Delsarte–Yudin and Cohn–Woo three-point bounds for 49 particles on the sphere S⁸ with the exponential repulsion exp(−1.5r)

N = 49 classical particles lie on the unit sphere in ℝ⁹, and r is the chord between two. The energy E sums exp(−1.5r) over all 1176 pairs, and E₀ is its minimum.

Bounds are rounded outwards (lower ones down, upper ones up). The percentages that pairs and triples leave or close come from the printed bounds.

Write exp(−1.5r) as f(t), with t = x·y = 1 − r²/2. The zonal polynomials of S⁸ are P₁ = t, P₂ = (9t² − 1)/8, P₃ = (11t³ − 3t)/8, P₄ = (143t⁴ − 66t² + 3)/80, … By the addition theorem, each structure factor S_k = 1 + (2/49) Σ_pairs P_k(t) is a sum of squares. For h = Σ c_k P_k,
E = 1200.5 c₀ − 24.5 h(1) + Σ_pairs (f − h) + 24.5 Σ_(k≥1) c_k S_k,
so E₀ ≥ 1200.5 c₀ − 24.5 h(1) if h ≤ f and c₁, c₂, … ≥ 0.

Where should h touch f? The uniform moments are ⟨t^j⟩ = 0, 1/9, 0, 1/33, … If S₁ to S_m vanished, a particle's 48 partners would have Σ t^j = 49⟨t^j⟩ − 1 = −1, 40/9, −1, 16/33, … up to j = m. Rule m, the Gauss or Radau quadrature for these sums, puts w partners at each root t of a polynomial. As f's derivatives are nonnegative, its Hermite interpolant there is an h ≤ f. Each has c_k ≥ 0, and proves E₀ ≥ 24.5 Σ w f. The last column is the rule's own 1 + Σ w P_(m+1)(t), which no real configuration can make negative. All entries are calculated from the unrounded t and w.
m | polynomial | t (w) | f(t) | lower bound | S_(m+1)
1 | 48t + 1 | −0.021 (48) | 0.1173 | 137.90 | −5.0
2 | (t + 1)(423t − 31) | −1 (4.21), 0.073 (43.79) | 0.04979, 0.1298 | 144.34 | −4.4
3 | 351t² + 72t − 31 | −0.417 (17.76), 0.212 (30.24) | 0.08005, 0.1521 | 147.508 | 0.20
At m = 4 the rule needs w = −0.24 at t = −1. Rule 3 has S₅ = 1.9, S₆ = 1.5, S₇ = 0.45, S₈ = 0.83, S₉ = 1.2, and nothing negative up to k = 16, so by duality those degrees add nothing.

For an explicit h of degree 3, round the nodes to −0.4, −0.4, 0.2, 0.2 (doubled where h is tangent). Calculated unrounded and shown to 6 decimals, f's divided differences are
order 0: 0.08127, 0.08127, 0.149963, 0.149963
order 1: 0.072852, 0.114489, 0.177834
order 2: 0.069394, 0.105576
order 3: 0.060303
h = 0.08127 + 0.072852(t + 0.4) + 0.069394(t + 0.4)² + 0.060303(t + 0.4)²(t − 0.2)
= 0.119584 + 0.128367t + 0.105576t² + 0.060303t³
= 0.131315 + 0.144814 P₁ + 0.093845 P₂ + 0.043857 P₃.
Here f − h = (t + 0.4)²(t − 0.2)² f⁽⁴⁾(ξ)/24 ≥ 0, h(1) = 0.413831 and E₀ ≥ 147.50.

Could real particles follow rule 3? Call its shells A, B. The polynomials ℓ_a = Σ ℓ_ak P_k that are 1 on shell a and 0 on the others are 0.3369 − 1.5904 P₁, 0.6631 + 1.5904 P₁. Sums of their products would be uniform averages, so a pair in shell c, at t, would carry 49 Σ ℓ_ak ℓ_bk P_k(t)/n_k − ℓ_a(1)δ_bc − ℓ_b(1)δ_ac triangles with the other sides a and b, where n_k = 1, 9 counts harmonics. The table uses the unrounded t and ℓ.
ab on c | Gram determinant | count
AA on A | 0.333 | 2.326
AB on A | 0.681 | 14.435
BB on A | 0.699 | 15.805
AA on B | 0.681 | 8.478
AB on B | 0.699 | 9.283
BB on B | 0.884 | 19.957
The counts aren't all integers. About one particle, each of its B partners would see others at azimuthal cosines −0.484 (×9.283), 0.175 (×19.957), so (from the unrounded values) their structure factors on S⁷ would start 0, 0, 0.08, 0.75, 1.91, 1.08.

For three distinct particles x, y, z let u = x·y, v = x·z, p = y·z − uv and q = (1 − u²)(1 − v²). The zonal polynomials of the azimuths about x become Q₀ = 1, Q₁ = p, Q₂ = (8p² − q)/7, Q₃ = (10p³ − 3pq)/7, Q₄ = (40p⁴ − 20p²q + q²)/21, Q₅ = (56p⁵ − 40p³q + 5pq²)/21, … Averaged over triples, M_k[i, j] = 47⟨u^i v^j Q_k⟩ + ⟨u^(i+j) (1 − u²)^k⟩ is positive semidefinite, by the same addition theorem, and the Gram determinant requires q ≥ p². A semidefinite program adds this up to total degree D, and interval arithmetic verifies its bound.
D | moments | nearest shells t (w) with w > 0.06, uncertified | lower bound | seconds
6 | 22 | −0.42 (17.8), 0.21 (30.2) | no gain | 0.2
8 | 40 | −0.42 (17.8), 0.21 (30.2) | no gain | 0.4
10 | 66 | −0.42 (17.8), 0.21 (30.2) | no gain | 0.7
12 | 101 | −0.42 (17.8), 0.21 (30.2) | no gain | 1.8

The best of 1000 numerical descents has, numerically, 27 kinds of site, with t from −0.53 to 0.345. Its verified energy gives 147.508 ≤ E₀ ≤ 147.629. Random positions average 156.636, so the correlation energy (the amount that the upper bound saves) is 9.007. Pairs alone leave 1.3% of the correlation energy. Triples close 0% of that at D = 6, 0% at D = 8, 0% at D = 10 and 0% at D = 12, leaving 1.3%.